Searching for the best lower bound from a fixed number of operators: 8 electrons in 6 orbitals of carbonyl sulfide with its O–C–S angle at 145°

Carbonyl sulfide (COS, SMILES O=C=S), with its O–C–S angle set to 145°. It lies in the xy plane. Bond lengths in Å: O–C 1.15; C–S 1.54. We keep 8 electrons in 6 localized RHF/6-31G orbitals, and freeze the other 22. Filled in the mean field: 1 = σ(C–S), 2 = πz(O–C), 3 = πz(C–S), 4 = π(C–S). Empty: 5 = πz*(O–C–S), 6 = σ*(C–S).

Let a_p and b_p remove an up and a down electron from orbital p, and E_pq = a_p†a_q + b_p†b_q. Then H = Σ h_pq E_pq + ½ Σ (pq|rs) (E_pq E_rs − δ_qr E_ps) is defined by these rounded integrals, with h_pq = h_qp and (pq|rs) = (qp|rs) = (rs|pq). Any others are set to zero. That can drop small repulsion integrals, apart from their mean field, which we add to h. With that and the rounding, this H is only a model of the active space. Energies are in millihartree.
h11 = −4046, h22 = −2976, h33 = −2948, h44 = −2984, h55 = −2852, h66 = −2762, h14 = −17, h16 = −114, h23 = −156, h25 = 216, h35 = 129, h46 = 84
(11|11) = 690, (11|22) = 344, (11|33) = 428, (11|44) = 434, (11|55) = 470, (11|66) = 552, (22|22) = 645, (22|33) = 254, (22|44) = 254, (22|55) = 475, (22|66) = 290, (33|33) = 430, (33|44) = 389, (33|55) = 344, (33|66) = 418, (44|44) = 436, (44|55) = 331, (44|66) = 420, (55|55) = 499, (55|66) = 406, (66|66) = 514
(13|13) = 42, (14|14) = 48, (15|15) = 36, (16|16) = 113, (23|23) = 15, (25|25) = 127, (34|34) = 22, (35|35) = 74, (36|36) = 24, (46|46) = 29, (56|56) = 28
(11|16) = 75, (11|23) = 41, (11|25) = −92, (11|35) = −48, (11|46) = −36, (22|16) = 65, (22|25) = 124, (22|35) = −98, (22|46) = −19, (33|16) = −29, (33|25) = −51, (33|35) = 44, (44|14) = 17, (44|16) = −24, (44|25) = −45, (44|35) = 29, (55|14) = −14, (55|16) = 86, (55|23) = 26, (55|25) = −21, (55|35) = −81, (55|46) = −26, (66|16) = 23, (66|23) = 23, (66|25) = −75
(12|13) = 15, (12|15) = −18, (12|56) = −15, (13|15) = −24, (13|36) = −13, (13|56) = −27, (14|16) = −27, (14|35) = 15, (15|26) = −13, (15|36) = −12, (15|56) = 26, (16|23) = 22, (16|25) = −27, (16|35) = −67, (16|46) = −21, (23|25) = −36, (23|35) = −18, (35|46) = 16

E₀ is the lowest energy of this finite-basis H for 8 electrons with total spin 0. ⟨H⟩ is linear in the moments γ_pq = ⟨E_pq⟩ and Γ(pq|rs) = ⟨E_pq E_rs⟩ − δ_qr γ_ps, the spin-free one- and two-electron reduced density matrices (RDMs). As H is real, we can take the state to be real, with γ_pq = γ_qp and Γ(pq|rs) = Γ(rs|pq) = Γ(qp|sr). Minimizing ⟨H⟩ over all values of the moments that meet a chosen set of necessary conditions is a semidefinite program, and gives a lower bound (the variational 2-RDM method, or bootstrap).

Our operators are the excitations E_pq, the triplet excitations M_pq = √6 b_p†a_q, the singlet pairs S_pq = b_q a_p + b_p a_q, the triplet pairs T_pq = √6 a_q a_p, the hole pairs S† and T†, and c_p = √2 a_p and c†. The square roots only clear fractions. Averaging a state over all directions of its spin leaves γ and Γ unchanged, so we always do so, for trial states too. Then γ and Γ determine the averages of our operators' products. Normal ordering gives
⟨E_pq†E_rs⟩ = δ_pr γ_qs + Γ(qp|rs)
⟨M_pq†M_rs⟩ = 3δ_pr γ_qs − Γ(qp|rs) − 2Γ(qs|rp)
⟨S_pq†S_rs⟩ = Γ(pr|qs) + Γ(ps|qr)
For holes, add 2δ_pq w_rs + 2δ_rs w_pq − δ_ps w_rq − δ_rq w_ps to each Γ(pq|rs), where w = δ − γ.

The N-representability conditions that we impose are:
- Sum rules, two for the number of electrons and one for the total spin: Σ γ_pp = 8, Σ_r Γ(pq|rr) = 7γ_pq and Σ_r Γ(pr|rq) = −2γ_pq.
- Box bounds: 0 ≤ γ_pp ≤ 2, 0 ≤ Γ(pp|qq) ≤ 4, and any other γ is within ±1 and Γ within ±2.
- ⟨A†A⟩ ≥ 0 for each single operator A above.
- The square O†O has ⟨O†O⟩ ≥ 0 for every real combination O of the operators in a chosen basis, so that their moment matrix ⟨A†B⟩ is positive semidefinite. It has a block for each type of operator, and the constant 1 counts as type E. Complete blocks give the P (S, T), Q (S†, T†) and G (E, M) conditions.

This H is small enough to diagonalize, so we do that first. To make a trial state, we take the main kets of the exact lowest state, and optimize and round their amplitudes. This trial state, which we don't normalize, gives an upper bound. In its kets, pq creates the singlet pair a_p†b_q† + a_q†b_p†, and pp creates a_p†b_p†.
ψ = 500|11 22 33 44⟩ − 59|11 33 44 55⟩ − 39|11 22 44 55⟩ − 24|22 33 44 66⟩ + 16|16 22 35 44⟩ − 13|11 22 35 44⟩ − 12|11 25 33 44⟩ − 11|11 22 33 66⟩ − 10|11 22 44 66⟩ − 9|11 23 44 55⟩ − 9|22 33 44 55⟩ − 7|11 22 35 46⟩ − 6|13 22 44 56⟩ − 6|14 22 33 66⟩ − 5|12 33 44 56⟩ + 5|16 22 44 55⟩ − 4|16 22 33 44⟩ + 3|16 23 44 55⟩ + 3|22 44 55 66⟩ + 3|33 44 55 66⟩ + 2|16 25 33 44⟩
Its energy is U ≈ −15589.010, and its correlation energy, counted from its first ket, is 40. The orbitals hold 1.99, 1.97, 1.98, 2.00, 0.05 and 0.01 electrons. By the gap we mean U minus the lower bound, and by a gain or loss a rise or fall of the lower bound. We also solve with complete blocks beforehand, and use that bound and E₀ to judge our progress and decide when to stop.

We start with the operators that come nearest to annihilating ψ, those whose ⟨A†A⟩ in ψ is under 0.2 times its average over all states with this number and spin:
Block E: all but the constant, E11, E22, E33, E44, E51, E52, E53, E54, E61, E62, E63 and E64
Block M: all but M51, M52, M53, M54, M61, M62, M63 and M64
Block S: S15, S16, S25, S26, S35, S36, S45, S46, S55, S56, S66
Block S†: all but S55†, S56† and S66†
Block T: all but T12, T13, T14, T23, T24 and T34
Block T†: all but T26† and T56†
Block c: c5, c6
Block c†: all but c5† and c6†
The bound is then −16987.

We may add 7 operators, and want the smallest gap. We first choose them greedily. At each step we look for single operators or small groups that would rule out the current minimizer, and shortlist them, mainly by cheap estimates that use ψ. We try each candidate by solving again, and keep the one that raises the bound most per operator. Those that we show or work through are picked afterwards: the winner, and a sample that favours large gains and violations. Choices are made before rounding, and ties or very near ties are broken arbitrarily. Gains, losses and computed bounds follow from the rounded gaps, so a very small gain or loss shows as zero. Moments, matrix entries, weights and other diagnostics are each rounded from unrounded values, so they can disagree in the last digits, or show as zero when small. Numbers are computed in floating point unless they are called proved. Proved bounds are rounded outwards, and the windows between them come from the printed numbers, as do percentages. By the minimizer we mean the optimal moments, taken near their analytic centre if they aren't unique.

The dual solution is a certificate: it writes ⟨H⟩ as the bound plus nonnegative terms, such as weighted squares. A term's slack is its value in ψ, so the slacks add up to the gap and show where the bound, or ψ, falls short. In a tight certificate, an operator's square can therefore have a large weight only if the operator nearly annihilates ψ. A certificate's split into squares isn't unique, so squares that we quote in different places can come from different splits.

Step 1. The gap is 1398. We try 29 candidates, and show 10.
Slack in each block or other part of the certificate, leaving out any that rounds to zero: box bounds 1362, single operators 10, E 8, M 4, S 2, S† 9, T 1, T† 2.
Terms with most slack, taking at most one from each block: 134(2 − Γ(16|35)) has 248; 127(2 + Γ(25|25)) has 225.
(a) The minimizer has Γ(16|25) = 2 (0.04 in ψ; coefficient −54 in ⟨H⟩, counting every term with this moment), Γ(16|16) = −2 (−0.10 in ψ; coefficient 113 in ⟨H⟩), γ11 = 2, γ55 = 0, γ66 = 0, Γ(16|52) = 0, Γ(16|61) = 0 and Γ(25|52) = 0. For O = E16 − E25 + E61,
⟨O†O⟩ = [γ66 + Γ(16|61)] + [γ55 + Γ(25|52)] + [γ11 + Γ(16|61)] − 2Γ(16|52) + 2Γ(16|16) − 2Γ(16|25) = 0.00 + 0.00 + 2.00 + 0.00 − 4.00 − 4.00 = −6.00, against 1.8 in ψ.
Adding E61 would constrain Γ(16|35), Γ(16|16), Γ(16|25) and Γ(16|46), whose box-bound terms have slack 248 + 215 + 106 + 83 = 652. It gains 633.
(b) The minimizer has Γ(35|35) = −2 (−0.15 in ψ; coefficient 74 in ⟨H⟩), Γ(33|33) = 2 and Γ(55|55) = 0. For O = S55 + 0.6 S33,
⟨O†O⟩ = 2Γ(55|55) + 0.72Γ(33|33) + 2.4Γ(35|35) = 0.00 + 1.44 − 4.80 = −3.36, against 1.1 in ψ.
Adding S33 would constrain Γ(35|35) and Γ(36|36), whose box-bound terms have slack 137 + 47 = 184. It gains 188.
(c) The minimizer has Γ(15|15) = −2 (−0.04 in ψ; coefficient 36 in ⟨H⟩), Γ(25|25) = −2 (−0.23 in ψ; coefficient 127 in ⟨H⟩), γ22 = 2, Γ(11|11) = 2, Γ(12|12) = 0 and Γ(22|22) = 2. For O = S11† + S22† + S55†,
⟨O†O⟩ = [4 − 4γ11 + 2Γ(11|11)] + [4 − 4γ22 + 2Γ(22|22)] + [4 − 4γ55 + 2Γ(55|55)] + 4Γ(12|12) + 4Γ(15|15) + 4Γ(25|25) = 0.00 + 0.00 + 4.00 + 0.00 − 8.00 − 8.00 = −12.00, against 2.9 in ψ.
Adding S55† would constrain Γ(25|25), Γ(35|35) and Γ(15|15), whose box-bound terms have slack 225 + 137 + 71 = 433. It gains 453.
Gains from other candidates: E33, E61 and E64 → 754; E51 → 174; E52 → 327; M51 → 424; M61 → 455; S13 → 101; S66† → 412.
We keep E61, which moves an electron from σ(C–S) to σ*(C–S). The new certificate has E61 in the square of E35 − 0.84 E16 − 0.44 E61 + 0.4 E25 + …, with weight 153, and its cross terms with E61 supply all of the coefficient 113 of Γ(16|16) in ⟨H⟩.

Step 2. The gap is 765. We try 26 candidates, and show 11.
Terms with most slack: 127(2 + Γ(25|25)) has 225; 74(2 + Γ(35|35)) has 137.
(a) The minimizer has Γ(15|15) = −2 (−0.04 in ψ; coefficient 36 in ⟨H⟩), Γ(25|25) = −2 (−0.23 in ψ; coefficient 127 in ⟨H⟩), γ11 = 1.99, γ22 = 1.99, γ55 = 0.14, Γ(11|11) = 1.99, Γ(12|12) = 0.00, Γ(22|22) = 1.99 and Γ(55|55) = 0.02. For O = S11† + S22† + S55†,
⟨O†O⟩ = [4 − 4γ11 + 2Γ(11|11)] + [4 − 4γ22 + 2Γ(22|22)] + [4 − 4γ55 + 2Γ(55|55)] + 4Γ(12|12) + 4Γ(15|15) + 4Γ(25|25) = 0.02 + 0.02 + 3.48 + 0.00 − 8.00 − 8.00 = −12.48, against 2.9 in ψ.
Adding S55† would constrain Γ(25|25), Γ(35|35) and Γ(15|15), whose box-bound terms have slack 225 + 137 + 71 = 433. It gains 444.
(b) The minimizer has Γ(35|35) = −2 (−0.15 in ψ; coefficient 74 in ⟨H⟩), γ33 = 1.87, Γ(33|55) = 0.13 and Γ(35|53) = 0.11. For O = M35 − 0.7 M53,
⟨O†O⟩ = [3γ55 − 2Γ(33|55) − Γ(35|53)] + 0.49[3γ33 − 2Γ(33|55) − Γ(35|53)] + 4.2Γ(35|35) = 0.05 + 2.57 − 8.40 = −5.78, against 2.3 in ψ.
Adding M53 would constrain Γ(35|35), Γ(35|46), Γ(15|36) and Γ(22|35), whose box-bound terms have slack 137 + 62 + 49 + 2 = 250. It gains 187.
(c) The minimizer has Γ(35|46) = −2 (−0.05 in ψ; coefficient 32 in ⟨H⟩), γ66 = 0.01 and Γ(46|64) = 0.00. For O = E46 + 0.6 E53,
⟨O†O⟩ = [γ66 + Γ(46|64)] + 0.36[γ33 + Γ(35|53)] + 1.2Γ(35|46) = 0.01 + 0.71 − 2.40 = −1.68, against 0.64 in ψ.
Adding E53 would constrain Γ(35|35) and Γ(35|46), whose box-bound terms have slack 137 + 62 = 199. It gains 227.
Gains from other candidates: E44, E53 and E64 → 287; E52 → 222; M52 → 285; M63 → 148; S13 → 63; S22 → 211; S33 → 179; S56† → 117.
We keep S55†, which puts a singlet pair into πz*(O–C–S). To see why S22† and S55† go together, note that S22†|11 33 44 55⟩ = S55†|11 22 33 44⟩. These kets have amplitudes −59 and 500 in ψ, so they cancel in S22† + 0.12 S55†. Its square averages to 0.00009 in ψ, against 0.054 for S22† alone. The new certificate has S55† in the square of S22† + 0.58 S33† + 0.28 S11† + 0.26 S55† + …, with weight 124, and its cross terms with S55† supply all of the coefficient 127 of Γ(25|25) in ⟨H⟩.

Step 3. The gap is 321. We try 28 candidates, and show 10.
Slack by part: box bounds 267, E 41, M 3, S† 8, T† 2.
Terms with most slack: 32(2 + Γ(35|46)) has 62; 29(2 + Γ(46|46)) has 57.
(a) The minimizer has Γ(36|36) = −2 (−0.04 in ψ; coefficient 24 in ⟨H⟩), γ33 = 1.84, γ66 = 0.02, Γ(33|66) = 0.02 and Γ(36|63) = −0.01. For O = M36 − 0.6 M63,
⟨O†O⟩ = [3γ66 − 2Γ(33|66) − Γ(36|63)] + 0.36[3γ33 − 2Γ(33|66) − Γ(36|63)] + 3.6Γ(36|36) = 0.03 + 1.98 − 7.20 = −5.19, against 2.0 in ψ.
Adding M63 would constrain Γ(35|46), Γ(15|36) and Γ(36|36), whose box-bound terms have slack 62 + 49 + 47 = 158. It gains 139.
(b) The minimizer has Γ(46|46) = −2 (−0.04 in ψ; coefficient 29 in ⟨H⟩). For A = S44† and B = S66†,
⟨A†A⟩ = 4 − 4γ44 + 2Γ(44|44) = 0.00
⟨A†B⟩ = 2Γ(46|46) = −4, ⟨B†B⟩ = 4 − 4γ66 + 2Γ(66|66) = 3.95
So O = A + 0.6B has ⟨O†O⟩ = −3.4, against 1.3 in ψ.
Adding S66† would constrain Γ(46|46) and Γ(36|36), whose box-bound terms have slack 57 + 47 = 104. It gains 106.
(c) The minimizer has Γ(46|46) = −2 (−0.04 in ψ; coefficient 29 in ⟨H⟩), γ44 = 2.00 and Γ(46|64) = −0.01. For O = E46 + 0.6 E64,
⟨O†O⟩ = [γ66 + Γ(46|64)] + 0.36[γ44 + Γ(46|64)] + 1.2Γ(46|46) = 0.01 + 0.72 − 2.40 = −1.67, against 0.67 in ψ.
Adding E64 would constrain Γ(35|46) and Γ(46|46), whose box-bound terms have slack 62 + 57 = 119. It gains 117.
Gains from other candidates: M51 → 113; M61 → 97; M64 → 56; S12 → 51; S13 → 58; S33 → 46; T12 → 33.
We keep M63, which moves an electron from πz(C–S) to σ*(C–S) and flips its spin. The new certificate has M63 in the square of M15 − 0.67 M45 − 0.33 M36 + 0.14 M63 + …, with weight 85, and its cross terms with M63 supply all of the coefficient −24 of Γ(15|36) in ⟨H⟩.

In tables, O combines the new operators, and perhaps some already in the basis, so that its square has a negative average at the minimizer.

Steps 4 to 7, showing only what we keep:
step | gap | add | O | ⟨O†O⟩ | in ψ | gain
4 | 182.2 | E64 | E46 + 0.6 E64 | −1.7 | 0.67 | 87.6
5 | 94.6 | S56† | S12† − 0.7 S56† | −2.3 | 0.89 | 56.4
6 | 38.2 | E53 | E16 − 0.2 E53 | −0.058 | 0.037 | 19.8
7 | 18.36 | S66† | S11† + 0.8 S44† + 0.2 S66† | −0.13 | 0.073 | 8.66

With 7 operators added, the bound is −15598.71 and the gap is 9.70.

Later choices can make earlier ones redundant, so we next try swaps. We take out each of the added operators in turn, try up to 20 likely others in its place, and list the best of them. For up to seven rounds we make the best swap, unless it gains very little. After the first round, a table may show only the best swap and a random sample of the others.

Swap 1. The gap is 9.70.
Slack by part: E 5.2, M 1.5, S† 2.4, T† 0.6.
Terms with most slack: the square of E16 − 0.96 E25 − 0.91 E35 − 0.46 E32 + … with weight 65 has 3.8; the square of S22† + 0.89 S11† − 0.4 S25† + 0.36 S33† + … with weight 79 has 0.9.
take out | gap without it | put in | gap then
E53 | 33.1 | T56† | 25.86
E61 | 71.0 | E52 | 16.16
E64 | 11.13 | E52 | 7.48
M63 | 9.82 | E52 | 5.94
S55† | 325 | M52 | 96.2
S56† | 73.8 | M51 | 15.53
S66† | 18.36 | E52 | 14.36
Without M63, the minimizer has Γ(16|25) = 0.26 (0.04 in ψ; coefficient −54 in ⟨H⟩). For A = E16, B = E25, C = E52 and D = E61,
⟨A†A⟩ = γ66 + Γ(16|61) = 0.018
⟨A†B⟩ = Γ(16|52) = −0.015, ⟨B†B⟩ = γ55 + Γ(25|52) = 0.046
⟨A†C⟩ = Γ(16|25) = 0.26, ⟨B†C⟩ = Γ(25|25) = −0.27, ⟨C†C⟩ = γ22 + Γ(25|52) = 1.93
⟨A†D⟩ = Γ(16|16) = −0.13, ⟨B†D⟩ = Γ(16|25) = 0.26, ⟨C†D⟩ = Γ(16|52) = −0.02, ⟨D†D⟩ = γ11 + Γ(16|61) = 1.98
So O = A − B − 0.3C + 0.2D has ⟨O†O⟩ = −0.12, against 0.10 in ψ.
We swap M63 for E52.

Swap 2. The gap is 5.94.
take out | gap without it | put in | gap then
E52 | 9.82 | M51 | 8.53
E53 | 37.0 | T56† | 25.35
E61 | 16.21 | M61 | 15.28
E64 | 7.65 | M51 | 6.98
S55† | 102.8 | E51 | 34.0
S56† | 108.4 | E51 | 12.35
S66† | 59.6 | S33 | 14.11
These swaps would gain very little, if anything, so we stop.

A greedy search favours the blocks that it has already opened. So for each block that lacks more than 6 operators at the start, we also try filling it first, and using the others only once it stops gaining. In both stages we undo any last steps that gain little per operator. These are the operators picked, with the gap after each:
Block E first: E61 → 765; E53 → 538; E52 → 313; E51 → 149.8; E64 → 92.9; E63 → 48.5; E62 → 47.4.
Block M first: M61 → 943; M51 → 616; M52 → 403; M53 → 265.5; M63 → 139.8; M64 → 81.3; M62 → 77.6.
Block S first: S11 → 1111; S22 → 890; S33 → 702; S12 → 602; S13 → 509; S14 → 424; S44 → 367.
We also try a beam search, with a tighter shortlist. It extends each basis by only its most promising candidates, and keeps the best four such bases of each size, counting those with equal gaps as one. It picks these, with the gap after each: E61 → 765; S55† → 321; E64 → 203.5; S56† → 88.9; S66† → 38.4; E53 → 9.82; E52 → 5.94.

We can also work downwards, by completing blocks and then repeatedly dropping the new operators that the certificate needs least, until few enough are left:
blocks completed | new operators | gap with them all | left after pruning | gap
all | 48 | 1.943 | E53, E61, S55†, S56†, S66†, T26†, T56† | 8.76
We also try completing block E, block M or block S, but even that doesn't beat the greedy choice, so we don't prune them.

The best choice that we kept is E52, E53, E61, E64, S55†, S56† and S66†, with a gap of 5.94 against the greedy 9.70. It has 6 operators in common with the greedy choice.

Completing every block, which gives all of P, Q and G, would leave a gap of 1.943. Adding the T1 and T2 conditions as well, ⟨O†O + OO†⟩ ≥ 0 for every cubic O, would leave 0.246.

The sum-of-squares certificate for the conditions that we chose, rounded to rational numbers and verified in exact arithmetic, proves E₀ ≥ −15594.96. These are some of its main squares:
weight | operator | slack
359 | E16 − 0.39 E35 − 0.18 E46 − 0.12 E53 + … | 0.6
228 | S22† + 0.3 S25† + 0.12 S55† − 0.08 S35† + … | 0.1
182 | S13† + 0.31 S12† − 0.2 S36† + 0.15 S15† + … | 0.1
163 | S11† + 0.19 S33† − 0.15 S46† + 0.11 S23† + … | 0.4
44 | E25 + 0.48 E41 − 0.4 E35 − 0.14 E66 + … | 0.1
40 | M56 − 0.69 M31 − 0.56 M36 + 0.41 M26 + … | 0.7
Note that E16|16 22 35 44⟩ = 2 E53|11 22 33 44⟩ and E16|13 22 44 56⟩ = −E53|11 22 33 44⟩. In ψ, |16 22 35 44⟩, |13 22 44 56⟩ and |11 22 33 44⟩ have amplitudes 16, −6 and 500, so they cancel in E16 − 0.076 E53. Its square averages to 0.0065 in ψ, against 0.018 for E16 alone.
Since S22† puts an electron into the nearly full πz(O–C), it nearly annihilates ψ, and its square averages to only 0.054 there.
Since S13† puts an electron into the nearly full σ(C–S), it nearly annihilates ψ, and its square averages to only 0.0064 there.

With the trial state, we have proved −15594.96 ≤ E₀ ≤ −15589.01, a window of 5.95, or 15% of ψ's correlation energy. Our earlier diagonalization gave E₀ ≈ −15589.22, so the lower bound is off by 5.74 and the upper by 0.21.